Which of P, Q, G, T1 and T2 are needed: 10 electrons in 8 orbitals of methanethiol with its S–H6 bond stretched to 1.55 Å

Methanethiol (CH₄S, SMILES CS), with its S–H6 bond stretched from 1.33 to 1.55 Å. Bond lengths in Å: C–S 1.82; C–H4 1.09. We keep 10 electrons in 8 localized RHF/6-31G orbitals, and freeze the other 16. Filled in the mean field: 1 = sp(S), 2 = σ(C–H4), 3 = σ(C–S), 4 = σ(S–H6), 5 = p(S). Empty: 6 = σ*(S–H6), 7 = σ*(C–S), 8 = σ*(C–H4).

H = Σ h_pq E_pq + ½ Σ (pq|rs)(E_pq E_rs − δ_qr E_ps), where E_pq = a_p†a_q + b_p†b_q, and a and b annihilate up and down electrons. Our bounds are for this finite model, defined by these rounded integrals, with h_pq = h_qp, (pq|rs) = (qp|rs) = (rs|pq) and all others zero. Repulsion integrals under 15 were replaced by their mean field. All energies are in millihartree.
h11 = −3935, h22 = −3420, h33 = −4136, h44 = −3606, h55 = −3590, h66 = −3105, h77 = −3384, h88 = −2521, h12 = −17, h13 = −235, h14 = −217, h16 = −56, h17 = 159, h23 = −146, h24 = 31, h27 = −118, h28 = −291, h34 = −126, h36 = −46, h37 = 194, h38 = −47, h46 = −475, h47 = 75, h48 = 30, h67 = −39, h68 = 12, h78 = −8
(11|11) = 572, (11|22) = 220, (11|33) = 367, (11|44) = 359, (11|55) = 460, (11|66) = 377, (11|77) = 370, (11|88) = 215, (22|22) = 684, (22|33) = 383, (22|44) = 197, (22|55) = 229, (22|66) = 204, (22|77) = 393, (22|88) = 633, (33|33) = 577, (33|44) = 334, (33|55) = 383, (33|66) = 332, (33|77) = 510, (33|88) = 379, (44|44) = 536, (44|55) = 367, (44|66) = 501, (44|77) = 319, (44|88) = 199, (55|55) = 468, (55|66) = 364, (55|77) = 364, (55|88) = 225, (66|66) = 506, (66|77) = 318, (66|88) = 203, (77|77) = 498, (77|88) = 391, (88|88) = 635
(13|13) = 25, (14|14) = 29, (15|15) = 86, (16|16) = 48, (17|17) = 44, (23|23) = 17, (27|27) = 21, (28|28) = 157, (35|35) = 25, (37|37) = 130, (38|38) = 16, (45|45) = 23, (46|46) = 144, (56|56) = 17, (57|57) = 18, (78|78) = 20
(11|16) = −21, (11|17) = 24, (11|27) = 16, (11|28) = 16, (11|37) = −97, (11|46) = 103, (11|67) = 24, (22|16) = −16, (22|17) = −40, (22|23) = 20, (22|26) = 29, (22|37) = 110, (22|38) = 23, (22|46) = 31, (22|47) = −15, (22|48) = −15, (33|13) = 38, (33|17) = −59, (33|23) = 22, (33|27) = 26, (33|28) = 79, (33|34) = 16, (33|37) = 31, (33|46) = 70, (33|47) = −23, (44|14) = 39, (44|16) = 55, (44|26) = −15, (44|28) = 26, (44|34) = 18, (44|36) = 23, (44|37) = −63, (44|46) = −44, (55|13) = 20, (55|14) = 19, (55|27) = 16, (55|28) = 23, (55|37) = −78, (55|46) = 82, (66|14) = 21, (66|16) = 37, (66|26) = −15, (66|28) = 23, (66|36) = 16, (66|37) = −64, (66|46) = −55, (77|13) = 19, (77|17) = −39, (77|23) = 16, (77|27) = 18, (77|28) = 89, (77|37) = 48, (77|46) = 66, (77|47) = −16, (88|17) = −39, (88|26) = 27, (88|28) = −20, (88|37) = 113, (88|38) = 17, (88|46) = 28, (88|47) = −15, (88|48) = −15
(13|17) = −30, (14|16) = 35, (15|35) = 22, (15|45) = 20, (15|57) = −16, (16|17) = 17, (23|27) = 17, (23|78) = 15, (27|78) = 17, (28|37) = 45, (35|57) = −19, (37|46) = −28, (38|78) = 16, (45|56) = 18

We want the energy E of the lowest singlet to within 0.7. In which order should the standard conditions be added, and which make others redundant? The variational 2-RDM (two-electron reduced density matrix) lower bound, or bootstrap, is a semidefinite program. Its unknowns are the one- and two-body moments (expectation values), and it minimizes ⟨H⟩ under conditions that the true state meets. The moments that it finds, the minimizer, need not be those of any state. They can be taken real, and averaged over spin rotations and the changes of orbitals' signs that leave H unchanged. They obey the sum rules ⟨N⟩ = 10, ⟨E_pq N⟩ = 10⟨E_pq⟩ and ⟨S²⟩ = 0, with ⟨b_p†a_q S₊⟩ = 0 since S₊ = Σ a_p†b_p annihilates a singlet. The usual conditions are ⟨O†O⟩ ≥ 0 for every O that removes two electrons (the P condition), adds two (Q) or moves one (G), and each splits into a singlet and a triplet block by the spin of O. We start with P alone. We leave aside doublet T2, which is by far the largest block. At each step we try several further conditions, and keep the cheapest that meets the target, or else the cheapest that gains at least three quarters as much as the best.

For orbital 1, say, α1 = a1†a1, β1 = b1†b1, α1′ = 1 − α1, n1 = E11, m1 = 2 − n1, S1 is its spin, and z1, s1 and d1 project on zero, single and double occupation. A configuration lists the number of electrons in each orbital. The upper bound comes from a truncated configuration-interaction (CI) trial state, here multireference CISD (up to two electrons moved from 22222000, 22202200 or 22022020), at −21808.563. Its main configurations, with their weights rounded down, are 22222000 95.4%, 22202200 1.9%, 22022020 0.95%, 20222002 0.76%, 21122011 0.18%, 02222200 0.09%. We build several such states with the help of full CI, which is affordable here, and pick one with a small error. Full CI also guides the search, by showing how much is left to gain. Numbers are computed in floating point unless they are called proved. Proved bounds are rounded outwards. Unproved energies and gains can be off by 1 in their last digit, as we round them so that they add up. Working uses the printed numbers, an expectation value given without working uses the unrounded moments, and a 0 may be a small number rounded.

Step 1. P alone gives −28679.949, which leaves a gap of 6871.386. We show a few of the moments, rounded, in units of 10⁻³. We mostly pick ones that differ a lot from the trial state's, or that a test below depends on.
moment | meaning | trial state | minimizer
m2 | holes in σ(C–H4) | 18 | −2436
z2 | σ(C–H4) empty | 8 | −3406
m1m2 | holes in sp(S) times holes in σ(C–H4) | 0 | 11714
S1·S2 | spin correlation of sp(S) and σ(C–H4) | 0 | −1878
E32 | an electron from σ(C–H4) to σ(C–S) | 3 | 1290
E41 | an electron from sp(S) to σ(S–H6) | 8 | 2189
E32m2 | an electron from σ(C–H4) to σ(C–S), times holes in σ(C–H4) | 1 | 1411
Against the trial state, the minimizer changes the terms of H that move no electrons by −4194.48. Among the others, it saves most on moving an electron from sp(S) to σ(S–H6) (−947.43), then an electron from σ(C–H4) to σ(C–S) (−379.42), then an electron from sp(S) to σ*(S–H6) (−376.63).

To find the numbered tests, we scan thousands of simple inequalities at the minimizer, and pick a few that it breaks, favouring short ones with a large estimated gain.

(1) This tests the amplitude for moving an electron from σ(C–H4) to σ(C–S) with the Q operators u = a2†b2† and v = a2†b3†.
⟨u†u⟩ = ⟨α2′β2′⟩ = ⟨z2⟩ = −3406, which is already impossible
⟨v†v⟩ = ⟨α2′β3′⟩ = ⟨¼ m2m3 − ⅓ S2·S3⟩ = ¼(−5072) − ⅓(−45) = −1253, which is already impossible
⟨u†v⟩ = ⟨−b3†b2α2′⟩ = ⟨−½ E32m2⟩ = −½(1411) = −705.5
For O = 2u + v, ⟨O†O⟩ = 4(−3406) + (−1253) + 4(−705.5) = −17699, which is impossible. The trial state gives 30.

(2) This tests a diagonal element of G on σ(C–H4), with u = α2′.
⟨u†u⟩ = ⟨α2′⟩ = ⟨½ m2⟩ = ½(−2436) = −1218, which is impossible. The trial state gives 9.2.

Erdahl's T1 condition is ⟨O†O + OO†⟩ ≥ 0 for any sum O of products of three annihilators. The three-body terms cancel. T2 is like T1, but for products of a creator followed by two annihilators. Doublet or quartet limits O to that spin.
A condition's cost is its number of Lagrange multipliers: one for an equation or inequality, and r(r + 1)/2 for each spin block with r rows, which makes 6304 for P, Q and G. Its least eigenvalue is that of its matrix at the current minimizer, in the moments' units, with a row for each distinct product of operators. Its gain is the rise in the bound when we add it and solve again.
condition | cost | least eigenvalue | gain
singlet Q | 666 | −3965 | 5460.759
triplet Q | 406 | −1495 | 4733.054
singlet G | 2080 | −19840 | 6830.750
triplet G | 2080 | −9919 | 5857.901
doublet T1 | 14196 | −3975 | 5644.642
quartet T1 | 1596 | −1500 | 3979.412
quartet T2 | 25200 | −9927 | 6728.041
We keep singlet Q, and the gap falls to 1410.627.

Step 2.
moment | meaning | trial state | minimizer
m5 | holes in p(S) | 1 | 1347
m2m3 | holes in σ(C–H4) times holes in σ(C–S) | 3 | −1867
m2n7 | holes in σ(C–H4) times electrons in σ*(C–S) | 3 | 941
S1·S3 | spin correlation of sp(S) and σ(C–S) | 0 | 774
E71 | an electron from sp(S) to σ*(C–S) | −15 | 111
With K = n6 + n7 + n8 electrons excited, ⟨K(K − 1)⟩/⟨K⟩ would be 1 for double excitations alone. It is 1.05 in the trial state and 1.51 in the minimizer, whose excitations come in larger bunches.

(3) This tests the amplitude for moving an electron from σ(C–S) to σ*(C–S) with the T1 operators u = a2a3b8 and v = a2a7b8, writing (u,v) for ⟨u†v + vu†⟩.
(u,u) = ⟨α2α3β8 + α2′α3′β8′⟩ = ⟨½ n8 + ¼ m2m3 − ¼ m2n8 − ¼ m3n8 + ⅓ S2·S3 − ⅓ S2·S8 − ⅓ S3·S8⟩ = ½(275) + ¼(−1867) − ¼(459) − ¼(30) + ⅓(−488) − ⅓(−51) − ⅓(55) = −615.5, which is already impossible
(v,v) = ⟨α2α7β8 + α2′α7′β8′⟩ = ⟨½ m2 − ¼ m2n7 − ¼ m2n8 + ¼ n7n8 + ⅓ S2·S7 − ⅓ S2·S8 − ⅓ S7·S8⟩ = ½(138) − ¼(941) − ¼(459) + ¼(215) + ⅓(−196) − ⅓(−51) − ⅓(31) ≈ −286, which is already impossible
(u,v) = ⟨−a7†a3α2′ + a7†a3β8⟩ = ⟨−⅙ E73m2 + ⅓ E73n8 − ⅙ E72E23 + ⅙ E83E78⟩ = −⅙(669) + ⅓(−320) − ⅙(634) + ⅙(264) ≈ −280
For O = u + v, (O,O) = −615.5 + (−286) + 2(−280) = −1461.5, which is impossible. The trial state gives 2.

(4) This tests the amplitude for moving an electron from σ(C–S) to σ*(C–S) with the Q operators u = b2†b3† and v = b2†b7†.
⟨u†u⟩ = ⟨β2′β3′⟩ = ⟨¼ m2m3 + ⅓ S2·S3⟩ = ¼(−1867) + ⅓(−488) ≈ −629, which is already impossible
⟨v†v⟩ = ⟨β2′β7′⟩ = ⟨½ m2 − ¼ m2n7 + ⅓ S2·S7⟩ = ½(138) − ¼(941) + ⅓(−196) ≈ −232, which is already impossible
⟨u†v⟩ = ⟨−b7†b3β2′⟩ = ⟨−⅙ E73m2 − ⅙ E72E23⟩ = −⅙(669) − ⅙(634) ≈ −217
For O = 2u + v, ⟨O†O⟩ = 4(−629) + (−232) + 4(−217) = −3616, which is impossible. The trial state gives 10.6.

condition | cost | least eigenvalue | gain
triplet Q | 406 | −886 | 1306.000
singlet G | 2080 | −3452 | 1394.952
triplet G | 2080 | −1095 | 985.680
doublet T1 | 14196 | −901 | 1394.132
quartet T1 | 1596 | −1275 | 1324.397
quartet T2 | 25200 | −1809 | 1395.098
We keep triplet Q, and the gap falls to 104.627.

Step 3.
moment | meaning | trial state | minimizer
m2 | holes in σ(C–H4) | 18 | 330
n8 | electrons in σ*(C–H4) | 18 | 339
m2m5 | holes in σ(C–H4) times holes in p(S) | 0 | 368
m2n8 | holes in σ(C–H4) times electrons in σ*(C–H4) | 34 | 657
E73 | an electron from σ(C–S) to σ*(C–S) | 4 | 26
⟨K(K − 1)⟩/⟨K⟩ is 2.86, against 1.05 in the trial state.

(5) This tests a diagonal element of T2 on σ(C–H4), p(S) and σ*(C–H4), with u = b5†a2a8.
(u,u) = ⟨α2β5′α8 + α2′β5α8′⟩ = ⟨½ m2 − ¼ m2m5 − ¼ m2n8 + ¼ m5n8 + ⅓ S2·S5 + ⅓ S2·S8 + ⅓ S5·S8⟩ = ½(330) − ¼(368) − ¼(657) + ¼(−211) + ⅓(−39) + ⅓(0) + ⅓(−171) = −214, which is impossible. The trial state gives 0.3.

(6) An odd number of electrons in sp(S) and σ(C–H4) leaves a net spin. With Y = m1 − m2 + 2 n8 − 1 and T = S1 + S2, Y + 2Tz is odd, so its square is at least 1, and averaging over rotations gives 3Y² + 4T² ≥ 3.
⟨Y²⟩ = ⟨1 − m1 + 3 m2 + 2 z1 + 2 z2 + 8 d8 − 2 m1m2 + 4 m1n8 − 4 m2n8⟩ = 1000 − 48 + 3(330) + 2(13) + 2(23) + 8(21) − 2(121) + 4(73) − 4(657) = −396
⟨T²⟩ = ⟨¾ s1 + ¾ s2 + 2 S1·S2⟩ = ¾(22) + ¾(284) + 2(−2) = 225.5
⟨3Y² + 4T² − 3⟩ = 3(−396) + 4(225.5) − 3000 = −3286, which is impossible. The trial state gives 8.1.

condition | cost | least eigenvalue | gain
singlet G | 2080 | −604 | 97.256
triplet G | 2080 | −153 | 22.087
doublet T1 | 14196 | −188 | 90.580
quartet T1 | 1596 | −155 | 32.222
quartet T2 | 25200 | −268 | 90.671
We keep singlet G, and the gap falls to 7.371.

Step 4. The unit is now 10⁻⁴.
moment | meaning | trial state | minimizer
m2n6 | holes in σ(C–H4) times electrons in σ*(S–H6) | 8 | 345
m2n7 | holes in σ(C–H4) times electrons in σ*(C–S) | 32 | 220
m4n7 | holes in σ(S–H6) times electrons in σ*(C–S) | 23 | 367
S3·S7 | spin correlation of σ(C–S) and σ*(C–S) | −21 | −94
E73² | a pair from σ(C–S) to σ*(C–S) | −1972 | −2365
Against the trial state, the minimizer changes the terms of H that move no electrons by +14.53. Among the others, it saves most on moving a pair from σ(C–S) to σ*(C–S) (−5.12), then a pair from σ(C–H4) to σ*(C–H4) (−4.21), then a pair from sp(S) to σ*(S–H6) (−1.68).
⟨K(K − 1)⟩/⟨K⟩ is 2.50, against 1.05 in the trial state.

(7) This tests the spins and occupations of σ(C–S) and σ*(C–S) with the G operators u = b3†a3, v = b6†a6 and w = b7†a7.
⟨u†u⟩ = ⟨α3β3′⟩ = ⟨½ m3 − z3⟩ = ½(254) − 144 = −17, which is already impossible
⟨v†v⟩ = ⟨α6β6′⟩ = ⟨½ n6 − d6⟩ = ½(440) − 262 = −42, which is already impossible
⟨w†w⟩ = ⟨α7β7′⟩ = ⟨½ n7 − d7⟩ = ½(341) − 190 = −19.5, which is already impossible
⟨u†v⟩ = ⟨−a3†b6†b3a6⟩ = ⟨⅔ S3·S6⟩ = ⅔(52) ≈ 35
⟨u†w⟩ = ⟨−a3†b7†b3a7⟩ = ⟨⅔ S3·S7⟩ = ⅔(−94) ≈ −63
⟨v†w⟩ = ⟨−a6†b7†b6a7⟩ = ⟨⅔ S6·S7⟩ = ⅔(50) ≈ 33
For O = u − v + w, ⟨O†O⟩ = −17 + (−42) + (−19.5) − 2(35) + 2(−63) − 2(33) = −340.5, which is impossible. The trial state gives 20.2.

(8) This tests a diagonal element of T1 on σ(C–H4), σ*(C–S) and σ*(C–H4), with u = a2b7a8.
(u,u) = ⟨α2β7α8 + α2′β7′α8′⟩ = ⟨½ m2 − ¼ m2n7 − ¼ m2n8 + ¼ n7n8 − ⅓ S2·S7 + ⅓ S2·S8 − ⅓ S7·S8⟩ = ½(202) − ¼(220) − ¼(340) + ¼(81) − ⅓(21) + ⅓(−41) − ⅓(2) ≈ −40, which is impossible. The trial state gives 0.6.

condition | cost | least eigenvalue | gain
triplet G | 2080 | −154 | 5.090
doublet T1 | 14196 | −135 | 5.611
quartet T1 | 1596 | −27 | 1.188
quartet T2 | 25200 | −160 | 6.160
We keep triplet G, and the gap falls to 2.281.

Step 5.
moment | meaning | trial state | minimizer
m2m3 | holes in σ(C–H4) times holes in σ(C–S) | 25 | 83
m2n6 | holes in σ(C–H4) times electrons in σ*(S–H6) | 8 | 274
m2n8 | holes in σ(C–H4) times electrons in σ*(C–H4) | 339 | 374
n6n7 | electrons in σ*(S–H6) times electrons in σ*(C–S) | 25 | 284
E82² | a pair from σ(C–H4) to σ*(C–H4) | −1767 | −1826
⟨K(K − 1)⟩/⟨K⟩ is 2.14, against 1.05 in the trial state.

(9) This tests the amplitude for moving a pair from σ*(C–S) to σ*(C–H4) with the T1 operators u = a2a8b8 and v = a2a7b7.
(u,u) = ⟨α2α8β8 + α2′α8′β8′⟩ = ⟨½ m2 + d8 − ½ m2n8⟩ = ½(199) + 88 − ½(374) = 0.5
(v,v) = ⟨α2α7β7 + α2′α7′β7′⟩ = ⟨½ m2 + d7 − ½ m2n7⟩ = ½(199) + 130 − ½(104) = 177.5
(u,v) = ⟨a8†b8†b7a7⟩ = ⟨½ E87²⟩ = ½(85) = 42.5
For O = 6u − v, (O,O) = 36(0.5) + 177.5 − 12(42.5) = −314.5, which is impossible. The trial state gives 101.

(10) This tests the amplitude for moving two electrons from σ(C–S) and σ*(C–S) to σ(C–H4) and σ*(C–H4) with the T2 operators u = a3†a2a8, v = b2†a2b7 and w = b3†b2a8.
(u,u) = ⟨α2α3′α8 + α2′α3α8′⟩ = ⟨½ m2 − ¼ m2m3 − ¼ m2n8 + ¼ m3n8 − ⅓ S2·S3 + ⅓ S2·S8 − ⅓ S3·S8⟩ = ½(199) − ¼(83) − ¼(374) + ¼(69) − ⅓(−7) + ⅓(−13) − ⅓(8) ≈ −2.2, which is already impossible
(v,v) = ⟨α2β2′β7 + α2′β2β7′⟩ = ⟨½ m2 − z2 − ⅔ S2·S7⟩ = ½(199) − 91 − ⅔(2) ≈ 7.2
(w,w) = ⟨β2β3′α8 + β2′β3α8′⟩ = ⟨½ m2 − ¼ m2m3 − ¼ m2n8 + ¼ m3n8 − ⅓ S2·S3 − ⅓ S2·S8 + ⅓ S3·S8⟩ = ½(199) − ¼(83) − ¼(374) + ¼(69) − ⅓(−7) − ⅓(−13) + ⅓(8) ≈ 11.8
(u,v) = ⟨a8†b2†b7a3⟩ = ⟨⅙ E23E87 + ⅓ E83E27⟩ = ⅙(−25) + ⅓(−18) ≈ −10.2
(u,w) = ⟨a2†b3†b2a3⟩ = ⟨−⅔ S2·S3⟩ = −⅔(−7) ≈ 4.7
(v,w) = 0
For O = 3u + 2v − w, (O,O) = 9(−2.2) + 4(7.2) + 11.8 + 12(−10.2) − 6(4.7) − 4(0) ≈ −130, which is impossible. The trial state gives 31.

condition | cost | least eigenvalue | gain
doublet T1 | 14196 | −47 | 1.211
quartet T1 | 1596 | −11 | 0.091
quartet T2 | 25200 | −36 | 1.072
We keep doublet T1, and the gap falls to 1.070.

We stop here, at our limit of five steps.

The bound falls short of the target.

T2′ extends T2 by letting each of its two squares add its own single annihilators, on any of the same orbitals, to O.
We are left with singlet P, triplet P, singlet Q, triplet Q, singlet G, triplet G and doublet T1, which cost 20500 and leave 1.070. For comparison, P, Q and G leave 2.281, and all nine blocks leave 0.794. Adding all of T2′ to those, at a cost of 164856, would leave 0.252.

For the conditions that we kept, the Lagrange multipliers write H as a constant plus terms with nonnegative expectation values (a sum-of-squares certificate, too long to print). Rounding them and the trial state, checking in exact arithmetic and rounding the result outwards proves −21809.634 ≤ E ≤ −21808.562.
Evaluating the certificate in the trial state shows where the remaining gap is, rounded so as to add up: 0.022 in singlet P, 0.141 in singlet Q, 0.087 in triplet Q, 0.513 in singlet G, 0.099 in triplet G and 0.208 in doublet T1. The other condition has under 0.001. Full CI gives −21808.766, so 0.203 of the gap is the trial state's own error.